Weighted clusters for the spin-1/2 Heisenberg model on a six-coordinated trigonal net, J = (0.6, 1)

Spins 1/2 sit on an infinite six-coordinated trigonal net. Its 3D cell has three sites (A1 to A3), and A2(−1,0,1) is A2 shifted by (−1,0,1) cells. Each cell's nine bonds form two symmetry classes:
class 1, J₁ = 0.6: A1–A2, A1–A2(−1,0,1), A1–A3(−1,0,0), A1–A3(0,1,0), A2–A3, A2–A3(0,1,−1) (making a connected net)
class 2, J₂ = 1: A1–A1(1,0,0), A2–A2(0,0,1), A3–A3(0,1,0) (making chains)
H = Σ J Sᵢ·Sⱼ counts each bond once, with ħ = 1. Bound the ground-state energy per site, e.

Bounds are rounded outwards (lower ones down, upper ones up). Unless stated otherwise, gaps and percentages come from the printed numbers.

Let c₁, c₂ be the means of ⟨S·S⟩ over each class. Then e = 1.2 c₁ + c₂. Adding angular momenta shows 2c₁ + 2c₂ ≥ −3/2 on a four-arm star (A1, A2, A1(1,0,0), A1(−1,0,0), A3(−1,0,0)) and 4c₁ + 2c₂ ≥ −2 on a six-arm star (A1, A2, A1(1,0,0), A1(−1,0,0), A3(−1,0,0), A3(0,1,0), A2(−1,0,1)). Multiplying by 0.4 and 0.1 and summing gives e ≥ −0.8000.

Any state bounds e from above. These repeat a unit along the given cell vectors, perhaps with commuting or disjoint gates on top, so that interval arithmetic can evaluate them on the infinite lattice.
optimized unit | repeated by | e ≤
six unentangled spins | (1,1,0) (1,0,−1) (0,1,−1) | −0.55 + 10⁻⁶
six spins with 18 commuting gates exp(−iθSᶻSᶻ), one a bond, in local axes | (1,1,0) (1,0,−1) (0,1,−1) | −0.6578
one 12-site cluster | (1,1,−2) (1,0,1) (0,1,1) | −0.6156
one 6-site cluster joined by one 4-site and one 2-site gate | (1,1,0) (1,0,−1) (0,1,−1) | −0.6521

For Anderson's cluster bound, spread one cell's total couplings, 3.6 for c₁ and 3 for c₂, over the matching terms in a cluster, to make an operator W. Averaged over its symmetry copies, ⟨W⟩ = 3e in the ground state, so e ≥ λ/3 for its lowest eigenvalue λ. The weights can be tuned, and other terms added with weights that cancel over equivalent places, since neither changes that average. These are six of 44 clusters tried with tuned weights, each the best trade-off of bound and simplicity in its size range, except IV, picked as a weaker contrast:
I, A1 with four of its six neighbours: A1, A2(−1,0,1), A3(−1,0,0), A3(0,1,0), A1(−1,0,0)
II, A1 with its six neighbours: A1, A1(1,0,0), A1(−1,0,0), A2, A3(−1,0,0), A3(0,1,0), A2(−1,0,1)
III, A1 with its six neighbours and four further sites: A1, A1(1,0,0), A1(−1,0,0), A1(2,0,0), A1(−2,0,0), A1(3,0,0), A1(−3,0,0), A2, A3(−1,0,0), A3(0,1,0), A2(−1,0,1)
IV, a square with six of its 14 neighbours and two further sites: A1, A2, A2(0,0,1), A1(1,0,0), A3, A3(0,1,0), A1(0,0,1), A2(1,0,0), A1(1,0,−1), A2(−1,0,1), A3(−1,0,1), A3(1,1,−1)
V, A1 with its six neighbours and six further sites: A1, A1(1,0,0), A1(−1,0,0), A1(2,0,0), A1(−2,0,0), A2, A3(−1,0,0), A3(0,1,0), A2(−1,0,1), A3, A2(−1,0,0), A2(0,0,1), A3(−1,1,0)
VI, a class-2 bond with its ten neighbours and four further sites: A1, A1(1,0,0), A1(−1,0,0), A1(2,0,0), A2, A3, A2(0,0,1), A3(0,1,0), A2(1,0,0), A3(−1,0,0), A2(−1,0,1), A3(1,1,0), A2(−1,0,0), A3(1,0,0), A2(1,0,1), A3(−1,1,0)

The table has certified lower bounds on e, with the number of free weights in brackets. The gap is from a row's best bound to the best trial state's energy, relative to that energy's magnitude, 0.6578.
cluster | sites | bonds by class | equal weights | tuned weights | added pair terms | added four-site terms | gap | seconds
I | 5 | 3+1 | −0.9068 | −0.9068 (2) | −0.9000 (4) | −0.9000 (5) | 37% | <0.1
II | 7 | 4+2 | −0.7478 | none free | −0.7463 (1) | none free | 13% | <0.1
III | 11 | 4+6 | −0.8369 | −0.7424 (2) | −0.7336 (7) | −0.7333 (25) | 11% | 0.8
IV | 12 | 14+3 | −0.9832 | −0.8792 (4) | −0.8719 (7) | −0.8719 (24) | 33% | 2
V | 13 | 12+8 | −0.8292 | −0.7418 (4) | −0.7354 (10) | not run | 12% | 2
VI | 16 | 18+9 | −0.8538 | −0.7376 (7) | −0.7235 (16) | not run | 10% | 31
On VI, tuned weights close 59% of the gap from −0.8538 and added pair terms 7.2%. The 11 sites of III beat the 12 of IV by 0.1386.

Number the sites of III from 1 to 11. Each row's terms share its weight evenly.
for | terms | equal weight | mean in a ground state of that W | tuned weight
c₁ | 1–8, 1–9, 1–10, 1–11 | 3.6 | −0.363 | 3.6
c₂ | 1–2, 1–3 | 1 | −0.219 | 2.6
c₂ | 2–4, 3–5 | 1 | −0.418 | 0.3
c₂ | 4–6, 5–7 | 1 | −0.567 | 0.1
Equal weights let c₂ be −0.567 on 4–6 but −0.219 on the equivalent 1–2. Tuning gives these two terms the weights 0.050 and 1.3, and both means become −0.376 in a mixture of the tuned W's lowest states. For total Sᶻ = 1/2, 3/2, 5/2, 7/2, 9/2, W's lowest levels are −2.2279, −2.2279, −2.2279, −2.1214, −1.9934, and no other sector goes below the least of them. With these rounded weights, interval Cholesky factorization proves W ≥ −2.2280, so e ≥ −0.7427. The table's −0.7424 comes from a separate certificate, with the weights tuned to seven decimals.

That optimum still tells apart operators that the lattice makes equivalent. Added terms equalize the sets (a), (b) and (c) in turn, each the best of up to four tried, using four of the five further free weights.
set | added terms | mean just before its turn | weight
(a) | S·S on 1–6, 1–7 | −0.170 | 0.317
(a) | S·S on 2–5, 3–4 | −0.268 | −0.317
(b) | S·S on 2–8, 2–10, 3–9, 3–11 | 0.240 | −1.076
(b) | S·S on 8–10, 9–11 | 0.250 | 1.076
(c) | S·S on 1–4, 1–5 | 0.218 | −0.826
(c) | S·S on 2–3 | 0.225 | 0.504
(c) | S·S on 2–6, 3–7 | 0.234 | 0.322
The four earlier weights are now 3.6, 2.782, 0.103, 0.115. With this rounding, W ≥ −2.2008, so e ≥ −0.7336, a gain of 0.0091. With unrounded weights, the three steps bring 53%, 31% and 16% of the gain.

The best lower bound is the table's entry for VI with added pair terms, whose certificate isn't printed. So −0.7235 ≤ e ≤ −0.6578, which is 0.1078 to 0.1735 below the unentangled state's −0.55. Quantum Monte Carlo on 1536 sites at temperature 1/40 gives an uncertified −0.6701 ± 0.0001, 81% of the way from the lower bound to the upper.
uncertified mean | optimum of cluster VI | best trial state | difference × coefficient in e
c₁ | −0.2936 | −0.2680 | 0.0307
c₂ | −0.3711 | −0.3362 | 0.0349
The last column adds up to 0.0656, which differs from cluster VI's gap of 0.0657 owing to rounding.

Retuning cluster V, without added terms, at other values of J₁ gives these bounds, beside its uncertified means:
J₁ | e ≥ | c₁ | c₂
0 | −0.4672 | 0.001 | −0.47
0.2 | −0.5288 | −0.21 | −0.44
0.4 | −0.6265 | −0.27 | −0.41
0.8 | −0.8673 | −0.32 | −0.35
1 | −0.9991 | −0.33 | −0.33
1.4 | −1.2728 | −0.35 | −0.30
Used as a trial state at another J₁, the original ground state has energy e + (2c₁)(J₁ − 0.6), which can't be below that row's bound. Since e ≤ −0.6578, J₁ = 1.4 gives c₁ ≥ (−1.2728 + 0.6578)/1.6 ≥ −0.385 and J₁ = 0.2 gives c₁ ≤ (−0.5288 + 0.6578)/(−0.8) ≤ −0.161.